Ising model on the pyrochlore lattice, with J₁, J₃, J₃′, J₄, J₅ and J₆

The infinite pyrochlore lattice has sites (0,0,0), (1,1,0), (1,0,1), (0,1,1), repeated with periods (2,2,0), (2,0,2) and (0,2,2), with metric R² = x² + y² + z². Each site has a spin σ = ±1, and H = Σ J σᵢσⱼ, counting each pair once, with couplings labelled by symmetry class.

class | R² | example | pairs per site
1 | 2 | (0,0,0) to (1,1,0) | 3
3 | 8 | (0,0,0) to (−2,2,0), no site at its midpoint | 3
3′ | 8 | (0,0,0) to (2,2,0), a site at its midpoint | 3
4 | 10 | (0,0,0) to (−3,1,0) | 6
5 | 14 | (0,0,0) to (3,2,1) | 12
6 | 16 | (0,0,0) to (4,0,0) | 3

Bound the ground-state energy per site, E₀, for (J₁, J₃, J₃′, J₄, J₅, J₆) = (−20, 7, 5, 11, −4, 5), (6, −2, 5, 2, −2, 1), (−8, 1, −4, 1, 2, −2) and (−12, −1, 4, 4, 1, −1).

With spatial averages C = ⟨σᵢσⱼ⟩, the energy per site is E = 3J₁C₁ + 3J₃C₃ + 3J₃′C₃′ + 6J₄C₄ + 12J₅C₅ + 3J₆C₆. An inequality that holds in every state of a small cluster can be averaged over all the cluster's symmetry images. That makes it a linear constraint on these moments in any configuration, periodic or not. Below, a, b, c, … are the values on a cluster's sites, in order, and brackets give the classes of their pairs. Each step adds a constraint that the last optimum violates, and minimizes E again. The steps were picked from a wider search, with the final certificate known.

For (−20, 7, 5, 11, −4, 5), E = −60C₁ + 21C₃ + 15C₃′ + 66C₄ − 48C₅ + 15C₆. Term by term, E ≥ −225 at the moments (C₁, C₃, C₃′, C₄, C₅, C₆) = (1, −1, −1, −1, 1, −1).
On the triangle a (3,−1,0), b (0,0,0), c (0,1,1) [bc in class 1; ab in 4; ac in 5], ⟨(a+b−c)²⟩ = 3 − 2C₁ + 2C₄ − 2C₅ ≥ 1, as the sum is odd, so L₁ = 1 − C₁ + C₄ − C₅ ≥ 0. It was −2 at the last optimum; now linear programming gives E ≥ −129 at (1, −1, −1, −1, −1, −1).
On the right triangle a (0,0,0), b (4,0,0), c (2,2,0) [bc in 3; ac in 3′; ab in 6], (a+b+c)² ≥ 1 gives L₂ = 1 + C₃ + C₃′ + C₆ ≥ 0. It was −2; now E ≥ −99 at (1, −1, −1, −1, −1, 1).
On (0,0,0), (−1,3,0), (−3,0,1) [ab, ac in 4; bc in 5], (a+b+c)² ≥ 1 gives L₃ = 1 + 2C₄ + C₅ ≥ 0. It was −2; now E ≥ −87 at (1, −1, −1, −1/3, −1/3, 1).
On (0,0,0), (−2,2,0), (−2,0,2) [all pairs in class 3], (a+b+c)² ≥ 1 gives L₄ = 1 + 3C₃ ≥ 0. It was −2; now E ≥ −83 at (1, −1/3, −1, −1/3, −1/3, 1/3).
On (0,0,0), (1,1,0), (2,2,0) [ab, bc in 1; ac in 3′], (a−b+c)² ≥ 1 gives L₅ = 1 − 2C₁ + C₃′ ≥ 0. It was −2; now E ≥ −81 at (2/3, −1/3, 1/3, −4/9, −1/9, −1).
On (0,0,0), (4,0,0), (2,3,1) [ac, bc in 5; ab in 6], (a+b+c)² ≥ 1 gives L₆ = 1 + 2C₅ + C₆ ≥ 0. It was −2/9; now E ≥ −403/5 at (3/5, −1/3, 1/5, −7/15, −1/15, −13/15).
On the tetrahedron a (0,0,0), b (−1,−1,0), c (2,−1,1), d (1,0,1) [ab, cd, da in 1; bc in 4], one of a = b, b ≠ c, c = d, d = a must fail. Their failure rates obey 3(1 − C₁)/2 + (1 + C₄)/2 ≥ 1, or L₇ = 2 − 3C₁ + C₄ ≥ 0. It was −4/15; now E ≥ −80 at (1/2, −1/3, 0, −1/2, 0, −2/3).
The certificate is E + 80 = (213/4)L₁ + 15L₂ + (21/4)L₃ + 2L₄ + (9/4)L₇, in which no term is negative. From above, a search of periodic cells suggests σ = −1 only at (0,0,0), (1,1,0), (3,3,0), (1,0,1), (0,1,1), (0,2,2), (1,2,3), (0,3,3), with periods (2,0,2), (2,4,−2), (−2,4,2) (16-site cell). Per cell 12 of 48, 32 of 48, 16 of 48, 72 of 96, 96 of 192 and 48 of 48 pairs are antiparallel, and the moments are (1/2, −1/3, 1/3, −1/2, 0, −1), so E₀ = −80.
Relative to the ordering energy (a uniformly random configuration’s energy minus this one’s), 80, the gap went 181%, 61%, 24%, 8.8%, 3.8%, 1.3%, 0.75%, 0, and dropping one constraint reopens it to 89% (L₁), 21% (L₂), 8.8% (L₃), 5.0% (L₄) or 0.75% (L₇). The simpler choice of σ = −1 only where x + y − z ≡ 0, 2 mod 8 (8-site cell) has moments (1/2, 0, 0, −1/2, 0, −1), so the certificate's nonzero term is L₄ = 1, and it lies 2·1 = 2 above the lower bound.

For (6, −2, 5, 2, −2, 1), E = 18C₁ − 6C₃ + 15C₃′ + 12C₄ − 24C₅ + 3C₆. With L₁ to L₇, E ≥ −78 at (−1, 1, −1, −1, 1, −1).
On (3,0,−1), (0,0,0), (2,3,1) [ab in 4; ac, bc in 5], (a+b−c)² ≥ 1 gives L₈ = 1 + C₄ − 2C₅ ≥ 0. It was −2; now E ≥ −54 at (−1, 1, −1, −3/5, 1/5, −1).
On the sites of L₅, (a+b+c)² ≥ 1 gives L₉ = 1 + 2C₁ + C₃′ ≥ 0. It was −2; now E ≥ −36 at (0, 1, −1, −3/5, 1/5, −1).
On (3,−1,0), (0,0,0), (2,2,0) [bc in 3′; ab, ac in 4], (a+b+c)² ≥ 1 gives L₁₀ = 1 + C₃′ + 2C₄ ≥ 0. It was −6/5, but (0, 1, −1, 0, 1/2, −1) still reaches −36.
On the sites of L₆, (a+b−c)² ≥ 1 gives L₁₁ = 1 − 2C₅ + C₆ ≥ 0. It was −1; now E ≥ −33 at (0, 1, −1, 0, 1/2, 0).
On (0,2,−2), (0,0,0), (−3,1,0) [ab in 3; bc in 4; ac in 5], (b+c−a)² ≥ 1 gives L₁₂ = 1 − C₃ + C₄ − C₅ ≥ 0. It was −1/2; now E ≥ −30 at (0, 1, −1, 1, 1, 1).
On the sites of L₂, (a−b+c)² ≥ 1 gives L₁₃ = 1 − C₃ + C₃′ − C₆ ≥ 0. It was −2; now E ≥ −198/7 at (−1/7, 3/7, −5/7, −1/7, 3/7, −1/7).
On a (1,2,−1), b (0,0,0), c (2,2,0), d (1,0,1), e (3,1,2) [ac, bd in 1; ab, cd, ce, de in a further class 2, with R² = 6; ad, bc in 3′; ae, be in 5], ⟨(a+b+c+d−e)²⟩ = 5 + 4C₁ + 4C₃′ − 4C₅ ≥ 1, so L₁₄ = 1 + C₁ + C₃′ − C₅ ≥ 0. It was −2/7; now E ≥ −26 at (−1/3, 1/3, −1/3, −1/3, 1/3, −1/3).
On a (2,0,−2), b (−1,−1,0), c (0,0,0), d (1,1,0), e (0,1,1) [bc, cd, ce, de in 1; ad, be in 2; ac in 3; bd in 3′; ab, ae in 5], ⟨(b+c+d+e−a)²⟩ = 5 + 8C₁ − 2C₃ + 2C₃′ − 4C₅ ≥ 1, so L₁₅ = 2 + 4C₁ − C₃ + C₃′ − 2C₅ ≥ 0. It was −2/3; now E ≥ −318/13 at (−1/13, 5/13, −7/13, −3/13, 5/13, −3/13).
On a (0,0,0), b (−3,1,0), c (−1,3,0), d (1,0,1), e (1,3,2), f (−1,0,3), add these lines, whose means follow the arrows:
  −ad → −C₁
  −(ce + df) → −2C₃
  bc → C₃′
  ac + af + de → 3C₄
  −(ae + bf + cd + ef) → −4C₅
Over 2⁶ states the least sum is −3, so L₁₆ = 3 − C₁ − 2C₃ + C₃′ + 3C₄ − 4C₅ ≥ 0. It was −6/13; now E ≥ −24 at (0, 1, −1, 0, 0, −1).
The certificate is E + 24 = (3/8)L₂ + (15/4)L₁₀ + (21/8)L₁₁ + 6L₁₄ + (27/8)L₁₅ + (3/2)L₁₆. Take σ = −1 only at (0,0,0), (−2,2,0), (3,3,0), (1,0,1), (0,1,1), (3,2,1), (2,3,1), (0,−2,2), (1,−1,2), (−2,0,2), (−1,1,2), (0,−1,3), (−1,0,3), (2,1,3), (1,2,3), (1,1,4), with periods (4,4,0), (4,0,4), (0,4,4) (32-site cell). Per cell 48 of 96, 0 of 96, 96 of 96, 96 of 192, 192 of 384 and 96 of 96 pairs are antiparallel, which matches the optimum, so E₀ = −24.
Relative to the ordering energy, 24, the gap went 225%, 125%, 50%, 50%, 38%, 25%, 18%, 8.3%, 1.9%, 0, and dropping one constraint reopens it to 9.6% (L₁₀), 5.0% (L₁₁), 13% (L₁₄), 8.3% (L₁₅) or 1.9% (L₁₆). Dropping just L₂ costs nothing. As C₃ = 1 − (7/4)L₂ + (3/2)L₁₀ + (7/4)L₁₁ + 2L₁₄ − (3/4)L₁₅ − L₁₆, and C₃ ≤ 1 always, any configuration within ε of E₀ has 1 − (14/3)ε ≤ C₃ ≤ 1.

For (−8, 1, −4, 1, 2, −2), E = −24C₁ + 3C₃ − 12C₃′ + 6C₄ + 24C₅ − 6C₆. With L₁ to L₁₆, E ≥ −61 at (1, −1/3, 1, 1, −1, 1).
On (−2,−2,0), (0,0,0), (1,0,1) [bc in 1; ab in 3′; ac in 5], (a−b+c)² ≥ 1 gives L₁₇ = 1 − C₁ − C₃′ + C₅ ≥ 0. It was −2; now E ≥ −35 at (1/3, −1/3, −1/3, 0, −1, 1).
On (0,0,0), (4,0,0), (1,1,0) [ac in 1; bc in 4; ab in 6], (b+c−a)² ≥ 1 gives L₁₈ = 1 − C₁ + C₄ − C₆ ≥ 0. It was −1/3; now E ≥ −33 at (1/3, −1/3, −1/3, 1/3, −1, 1).
On (3,1,−2), (0,0,0), (2,3,1) [all pairs in class 5], (a+b+c)² ≥ 1 gives L₁₉ = 1 + 3C₅ ≥ 0. It was −2; now E ≥ −79/3 at (5/9, −1/3, 1/9, −1/3, −1/3, 1/9).
On a (−1,0,−1), b (1,2,−1), c (−1,−1,0), d (0,0,0), e (2,2,0), f (2,0,2), g (0,2,2), add:
  −(ad + be + cd) → −3C₁
  eg + fg − ab → C₃
  −(de + df) − 2dg → −4C₃′
  ae + ag + bc + bf + cf + cg → 6C₅
Over 2⁷ states the least sum is −4, so L₂₀ = 4 − 3C₁ + C₃ − 4C₃′ + 6C₅ ≥ 0. It was −4/9; now E ≥ −25 at (5/9, 1/9, 1/9, −1/3, −1/3, 1/9).
The certificate is E + 25 = 3L₅ + 3L₁₇ + 6L₁₈ + L₁₉ + 3L₂₀. Take σ = −1 only where z ≡ 0, 1, 2 mod 6 (12-site cell). Per cell 8 of 36, 16 of 36, 16 of 36, 32 of 72, 96 of 144 and 8 of 36 pairs are antiparallel, and the moments are (5/9, 1/9, 1/9, 1/9, −1/3, 5/9), so E₀ = −25.
Relative to the ordering energy, 25, the gap went 144%, 40%, 32%, 5.3%, 0, and dropping one constraint reopens it to 16% (L₅), 2.9% (L₁₇), 21% (L₁₈), 2.8% (L₁₉) or 5.3% (L₂₀). The simpler choice of σ = −1 only where y ≡ 0, 3 mod 4 (8-site cell) has moments (1/3, −1/3, −1/3, 1/3, −1/3, 1), so the certificate's nonzero terms are L₁₇ = 2/3 and L₂₀ = 2, and it lies 3·(2/3) + 3·2 = 8 above the lower bound.

For (−12, −1, 4, 4, 1, −1), E = −36C₁ − 3C₃ + 12C₃′ + 24C₄ + 12C₅ − 3C₆. With L₁ to L₂₀, E ≥ −34 at (5/9, 1, 1/9, −1/3, −1/3, 1/9).
On a (3,−1,0), b (0,0,0), c (4,0,0), d (1,1,0), e (2,2,0), add:
  −(ac + bd + de) → −3C₁
  −(ad + ce) → −2C₃
  be → C₃′
  ab + ae + cd → 3C₄
  −bc → −C₆
Over 2⁵ states the least sum is −2, so L₂₁ = 2 − 3C₁ − 2C₃ + C₃′ + 3C₄ − C₆ ≥ 0. It was −8/3; now E ≥ −1394/47 at (77/141, −1/3, 13/141, −17/47, −13/47, 5/141).
On a (3,−1,0), b (0,0,0), c (1,1,0), d (2,2,0), e (0,−2,2), f (2,1,3), add:
  −cd → −C₁
  be → C₃
  bd → C₃′
  ab + ad + df → 3C₄
  ae + af + bf + ce + ef → 5C₅
Over 2⁶ states the least sum is −3, so L₂₂ = 3 − C₁ + C₃ + C₃′ + 3C₄ + 5C₅ ≥ 0. It was −12/47; now E ≥ −146/5 at (8/15, −1/3, 1/15, −2/5, −1/5, −1/15).
On a (2,0,−2), b (0,2,−2), c (0,−1,−1), d (−1,0,−1), e (3,0,−1), f (2,1,−1), g (1,2,−1), k (0,3,−1), l (0,0,0), m (1,1,0), o (2,2,0), p (2,−1,1), r (1,0,1), s (0,1,1), t (−1,2,1), u (3,2,1), v (2,3,1), w (2,0,2), β (0,2,2), add:
  −4(af + bg + cl + dl + ef + gk + ou + ov + pr + rw + st + sβ) − 8(fm + gm + lm + mo + mr + ms) → −96C₁
  2(ab + cp + dt + eu + kv + wβ) + al + bl + cf + dg + er + fp + gt + ks + ow + oβ + ru + sv → 24C₃
  2(ao + bo + cs + dr + eg + fk + fv + gu + lw + lβ + ps + rt) → 24C₃′
  2(ad + ap + bc + bt + ce + dk + ew + kβ + pu + tv + uβ + vw) + ar + bs + cg + df + el + fw + gβ + kl + op + ot + rv + su → 36C₄
  2(as + br + co + do + es + ft + fβ + gp + gw + kr + lu + lv) + ak + au + be + bv + ct + cw + dp + dβ + ev + ku + pβ + tw → 36C₅
Over 2¹⁹ states the least sum is −72, so L₂₃ = 6 − 8C₁ + 2C₃ + 2C₃′ + 3C₄ + 3C₅ ≥ 0. It was −3/5; now E ≥ −2238/79 at (39/79, −5/79, −1/79, −29/79, −21/79, −37/79).
On a (2,0,−2), b (3,1,−2), c (3,0,−1), d (2,1,−1), e (3,−1,0), f (0,0,0), g (4,0,0), k (1,1,0), l (2,2,0), m (3,3,0), o (2,−1,1), p (1,0,1), r (0,1,1), s (4,1,1), t (3,2,1), u (2,3,1), v (2,0,2), w (3,1,2), add:
  −2(ac + bc + fp + mt + pr + tu) − 3(ad + bd + ce + cg + fk + kr + lm + lu + op + pv + st + tw) − 4(cd + dk + dl + kl + kp + lt) → −72C₁
  3(af + bm + ew + gv + os + ru) → 18C₃
  3(ag + be + fv + mw + or + su) → 18C₃′
  4(ao + bs + ef + gm + rw + uv) + 3(cv + cw + et + gp + ot + ps) + ap + bt + cf + cm + pu + rt → 48C₄
  6(am + ar + bf + bu + fu + mr) + 3(as + at + bo + bp + cr + cu + er + ft + fw + gu + mp + mv) → 72C₅
  3(av + bw + em + fg + ou + rs) → 18C₆
  4(ae + bg + fo + ms + rv + uw) − (ak + bl + ck + cl + co + cs + de + df + dg + dm + dp + dt + ep + gt + ko + kt + ku + kv + lp + lr + ls + lw + pw + tv) → 0, in class 2
Over 2¹⁸ states the least sum is −78, so L₂₄ = 13 − 12C₁ + 3C₃ + 3C₃′ + 8C₄ + 12C₅ + 3C₆ ≥ 0. It was −54/79; now E ≥ −366/13 at (6/13, −2/13, −1/13, −5/13, −3/13, −4/13).
The certificate is E + 366/13 = (89/39)L₃ + (48/13)L₅ + (49/13)L₂₁ + (11/39)L₂₂ + (68/39)L₂₃ + (10/39)L₂₄. Take σ = −1 only where x + y − z ≡ 0, 2 mod 8 (8-site cell). Per cell 6 of 24, 12 of 24, 12 of 24, 36 of 48, 48 of 96 and 24 of 24 pairs are antiparallel, and the moments are (1/2, 0, 0, −1/2, 0, −1), so −366/13 ≤ E₀ ≤ −27. The gap, (11/39)·1 + (68/39)·(1/2) = 15/13, comes from L₂₂ = 1 and L₂₃ = 1/2. The search did not close it.
Relative to the ordering energy, 27, the gap went 26%, 9.9%, 8.1%, 4.9%, 4.3%, and dropping one constraint widens it to 4.8% (L₃), 7.6% (L₅), 26% (L₂₁), 4.7% (L₂₂), 8.1% (L₂₃) or 4.9% (L₂₄). The simpler choice of σ = −1 only where y ≡ 0 mod 2 (4-site cell) has moments (−1/3, 1, 1, −1/3, −1/3, 1), so the certificate's nonzero terms are L₅ = 8/3, L₂₂ = 8/3, L₂₃ = 32/3 and L₂₄ = 58/3, and it lies (48/13)·(8/3) + (11/39)·(8/3) + (68/39)·(32/3) + (10/39)·(58/3) = 444/13 above the lower bound.

The searches whose results were kept took 3 s.